Ten s and d bosons between the U(5), O(6) and SU(3) limits: the lowest L = 0 level

In the interacting boson model of a nucleus, ten bosons occupy one s and five d states. With n_d the number of d bosons, d̃_m = (−1)^m d_(−m) and T_k = [d† × d̃] coupled to rank k,
H = 8 n_d − Q·Q + 2 T₄·T₄, Q = d†s + s†d̃ − 0.8 (√7/2) T₂,
in units of the quadrupole strength. Bound E, the lowest energy with angular momentum L = 0.

After allowing for any numerical error, bounds are rounded outwards (lower ones down, upper ones up), and gaps come from the printed numbers. In the pair matrices, diagonal elements are rounded down, and the others away from zero.

Q = 0.2 Q′ + 0.8 Q″ mixes generators of O(6) and SU(3), so Q·Q = 0.2 Q′·Q′ + 0.8 Q″·Q″ − 0.28 T₂·T₂. In the labels σ of O(6) and τ of O(5), Q′·Q′ = σ(σ + 4) − τ(τ + 3), while Q″·Q″ = C/2 − 3L(L + 1)/8 with the SU(3) Casimir C = λ² + μ² + λμ + 3λ + 3μ, and T₂·T₂ = [4n_d(n_d + 5) − 4τ(τ + 3) + L(L + 1)]/14. Also T₄·T₄ = 18n_d(n_d + 5)/35 − [3τ(τ + 3) + L(L + 1)]/14. So at L = 0, H = f − 0.2 σ(σ + 4) − 0.4 C, with f = (474/35) n_d + (194/175) n_d² − (54/175) τ(τ + 3), and E is at least the sum of the parts' minima. This L allows τ = 0, 3, 6, 9 with n_d = τ, τ + 2, …, and f is least at n_d = 0, τ = 0. With σ ≤ 10 and C ≤ 20·23 (at λ = 20, μ = 0), E ≥ 0 − 28 − 184 ≥ −212.00. The first two parts both conserve τ, and together are tridiagonal in n_d, since σ(σ + 4) = 10·14 − P†P with P = d̃·d̃ − s². At τ = 0 the diagonal is (−10, 16.72, 9714/175, 18614/175, 29626/175, 1710/7) and the off-diagonal −0.2·(√900, √1568, √1620, √1056, √260), with no eigenvalue below −11.33. Next, τ = 3 has none below 24.63, τ = 6 none below 78.64 and τ = 9 none below 150.35. So E ≥ −11.33 − 184 ≥ −195.33.

H is also a sum over 45 pairs, once one-body terms are shared among 9 partners. On the pair states (s², d²) of spin 0, (sd, d²) of spin 2 and d² of spin 4, the pair Hamiltonian, rounded so that its lowest eigenvalues can only fall, is [−1.1112, −4.4722; −4.4722, 7.0666], [−1.5023, 2.9934; 2.9934, 4.6438] and 1.5238, with lowest eigenvalues ≥ −3.082, −2.7193 and 1.5238. So E ≥ 45·(−3.082) ≥ −138.69. Fixing ⟨L·L⟩ = 0 gives −122.37. That optimum is no state, since its unrounded moments give Var(n_d) ≈ −13.

Squares of one-body operators can't be negative, so they can be subtracted from H first, as can any multiple of L·L, which vanishes in this sector. The best choice, rounded, is 0.3 (n_d − 4)² + 0.42 L·L. The pair matrices become [−1.2178, −4.4722; −4.4722, 11.3066], [−1.6556, 2.9934; 2.9934, 6.3638] and −2.6362, with lowest eigenvalues ≥ −2.6508, −2.6498 and −2.6362. So E ≥ 45·(−2.6508) ≥ −119.29. Unrounded, the bound is −119.23. Reoptimized, it falls to −120.65 without the squares in n_d, while any other one kind can be left out to these digits.

The lowest L = 0 states of the three symmetry limits, and diagonalization (203 states), give upper bounds. The relaxations' moments are uncertified.
source | bound on E | ⟨n_d⟩ | ⟨n_d²⟩ | ⟨Q·Q⟩ | ⟨T₄·T₄⟩
U(5) vibrator | ≤ −49.99 | 0 | 0 | 50.00 | 0
O(6) γ-soft rotor | ≤ −78.86 | 4.09 | 19.64 | 152.83 | 20.62
SU(3) rotor | ≤ −80.71 | 6.32 | 42.35 | 202.19 | 35.47
diagonalization | ≤ −118.33 | 3.59 | 15.60 | 178.84 | 15.88
with squares (30 ms) | ≥ −119.23 | 3.91 | 15.25 | 181.53 | 15.53
pairs and L·L (30 ms) | ≥ −122.37 | 5.27 | 15.18 | 195.39 | 15.42
So −119.23 ≤ E ≤ −118.33, with the lower bound from the unrounded squares, which aren't printed. Relative to the quadrupole energy 178.84, the gaps are 52% for the separate Casimirs, 43% for the tridiagonal bound, 2.3% for pairs with ⟨L·L⟩ fixed and 0.50% with squares.

Two lower bounds and the upper bound, for even L up to 8:
L | tridiagonal | with squares | E ≤
0 | −195.33 | −119.23 | −118.33
2 | −184.34 | −116.71 | −115.91
4 | −169.86 | −110.77 | −110.14
6 | −151.93 | −101.34 | −100.89
8 | −130.59 | −88.33 | −88.01
E(2) − E(0) lies between 1.62 and 3.32, and the ratio [E(4) − E(0)]/[E(2) − E(0)] between 2.54 and 5.06, which excludes a harmonic vibrator's 2.